The fourth electron miniband of a GaAs/AlGaAs superlattice with eight layers in 47.5 nm

At zero in-plane momentum, an electron's envelope u(z) has H = −(d/dz) p (d/dz) + V, with p = (38.1/m) meV nm² for a relative mass m. These model layers repeat without end:

layer | material | d (nm) | V (meV) | m
1 | Al0.2Ga0.8As | 2 | 165 | 0.084
2 | GaAs | 8 | 0 | 0.067
3 | Al0.2Ga0.8As | 2.5 | 165 | 0.084
4 | Al0.1Ga0.9As | 8 | 85 | 0.075
5 | Al0.4Ga0.6As | 3.5 | 330 | 0.1
6 | Al0.1Ga0.9As | 8 | 85 | 0.075
7 | Al0.4Ga0.6As | 3.5 | 330 | 0.1
8 | GaAs | 12 | 0 | 0.067

Enclose miniband 4 for all Bloch vectors, in meV.

All bounds are rounded outwards (lower ones down, upper ones up). Widths, gaps and percentages come from the printed bounds.

A free (Neumann) cut lets u jump, so it can only lower the levels. A hard (Dirichlet) one forces u = 0, and can only raise them. Neither leaves any dependence on the Bloch vector. Cutting all eight interfaces leaves boxes with levels V + p(jπ/d)², from j = 0 if free and j = 1 if hard. Here p ≈ 453.6, 568.66, 453.6, 508.0, 381.0, 508.0, 381.0, 568.66 and pπ²/d² ≈ 1119, 87.69, 716.3, 78.34, 307.0, 78.34, 307.0, 38.98. Rounded outwards, the free levels start 0, 0, 38, 85, 85 and the hard ones 39, 88, 156, 164, 164.

Cutting through the middles of layers 1, 3, 5 and 7 leaves four wells.

between layers | lowest free levels ≥ | lowest hard levels ≤
1 and 3 | 25.74, 113.31 | 51.58, 207.76
3 and 5 | 108.30, 191.18 | 128.39
5 and 7 | 120.90 | 126.91, 252.95
7 and 1 | 18.56, 77.65, 180.91 | 26.35, 105.70, 238.67

Sorted, these put miniband 4 in [108.30, 126.91] and miniband 5 above 113.31, which doesn't separate them.

Each level is certified by a count. A layer's solution with end values u and w gives ⟨H − E⟩ = a(u² + w²) − 2buw, where q = √(|E − V|/p), a = pq cot qd and b = pq/sin qd (hyperbolic if E < V). Adding these forms gives an exact Schur complement, a cyclic matrix in which neighbouring interfaces couple by −b (the last by +b if u is antiperiodic). So the levels below E number Σ ⌊qd/π⌋, over layers with E > V, plus that matrix's negative pivots (Wittrick–Williams).

By Floquet theory the bottom of miniband 4 is the fourth antiperiodic level. At E = 115.88, with p and q unrounded in the later columns:

layer | E − V | q | qd | a | b
1 | −49.12 | 0.3291 | 0.658 | 258.624 | 211.204
2 | 115.88 | 0.4514 | 3.611 | 505.661 | −567.088
3 | −49.12 | 0.3291 | 0.823 | 220.626 | 162.470
4 | 30.88 | 0.2466 | 1.972 | −53.192 | 136.075
5 | −214.12 | 0.7497 | 2.624 | 288.642 | 41.649
6 | 30.88 | 0.2466 | 1.972 | −53.192 | 136.075
7 | −214.12 | 0.7497 | 2.624 | 288.642 | 41.649
8 | 115.88 | 0.4514 | 5.417 | −218.257 | −336.945

From the interface before layer 1, the diagonal is 40.367, 764.285, 726.287, 167.434, 235.450, 235.450, 235.450, 70.385 and the corner entry −336.945. These rounded entries have pivots 40.4, −341, 1670, 152, 113, 220, 151, 2.1, of the same signs as the exact ones, so the count is 2 + 1 = 3 and the bottom is above 115.88.

The top of miniband 4 is the fourth periodic level. At E = 116.11:

layer | E − V | q | qd | a | b
1 | −48.89 | 0.3283 | 0.657 | 258.479 | 211.273
2 | 116.11 | 0.4519 | 3.615 | 501.702 | −563.677
3 | −48.89 | 0.3283 | 0.821 | 220.450 | 162.552
4 | 31.11 | 0.2475 | 1.980 | −54.481 | 137.011
5 | −213.89 | 0.7493 | 2.622 | 288.496 | 41.686
6 | 31.11 | 0.2475 | 1.980 | −54.481 | 137.011
7 | −213.89 | 0.7493 | 2.622 | 288.496 | 41.686
8 | 116.11 | 0.4519 | 5.422 | −220.863 | −338.832

From the interface before layer 1, the diagonal is 37.616, 760.181, 722.152, 165.969, 234.015, 234.015, 234.015, 67.633 and the corner entry 338.832. These rounded entries have pivots 37.6, −426, 1467, 148, 107, 218, 148, −0.32, of the same signs as the exact ones, so the count is 2 + 2 = 4 and the top is below 116.11.

Bisecting on the same count gives the levels for each choice of cut:

cut at | bottom ≥ | top ≤ | excess over the last row's width | time
every interface | 85 | 164 | 3.5×10⁴% | –
every barrier | 108.30 | 126.91 | 8245% | 0.8 s
middle of layer 1 only | 110.68 | 117.03 | 2748% | 0.1 s on average
middle of layer 2 only | 94.6 | 123.9 | 1.3×10⁴% | –
middle of layer 3 only | 109.0 | 123.2 | 6268% | –
middle of layer 4 only | 111.6 | 123.8 | 5371% | –
middle of layer 5 only | 115.24 | 117.06 | 716% | –
middle of layer 6 only | 115.833 | 116.165 | 49% | –
middle of layer 7 only | 115.864 | 116.182 | 43% | –
middle of layer 8 only | 114.04 | 116.76 | 1120% | –
no cut | 115.886 | 116.109 | – | 0.1 s

The free cut in layer 3 loses about 6.9 at the bottom. Adding γu² just after it and subtracting γu² just before it changes nothing in the uncut crystal, but makes the bound 113.304 at γ = 61, 115.847 at γ = 120 and 99.357 at γ = 240 meV nm. These γ are chosen from the uncut crystal's edge state, as about half, once and twice its p(du/dz)/u ≈ 122 there.

With no cut, the bottom is also at most 115.887 and the top at least 116.108, so the width lies in [0.221, 0.223]. Miniband 3 ends in [88.828, 88.829], so the gap below lies in [27.057, 27.059]. Miniband 5 starts in [123.826, 123.827], so the gap above lies in [7.717, 7.719].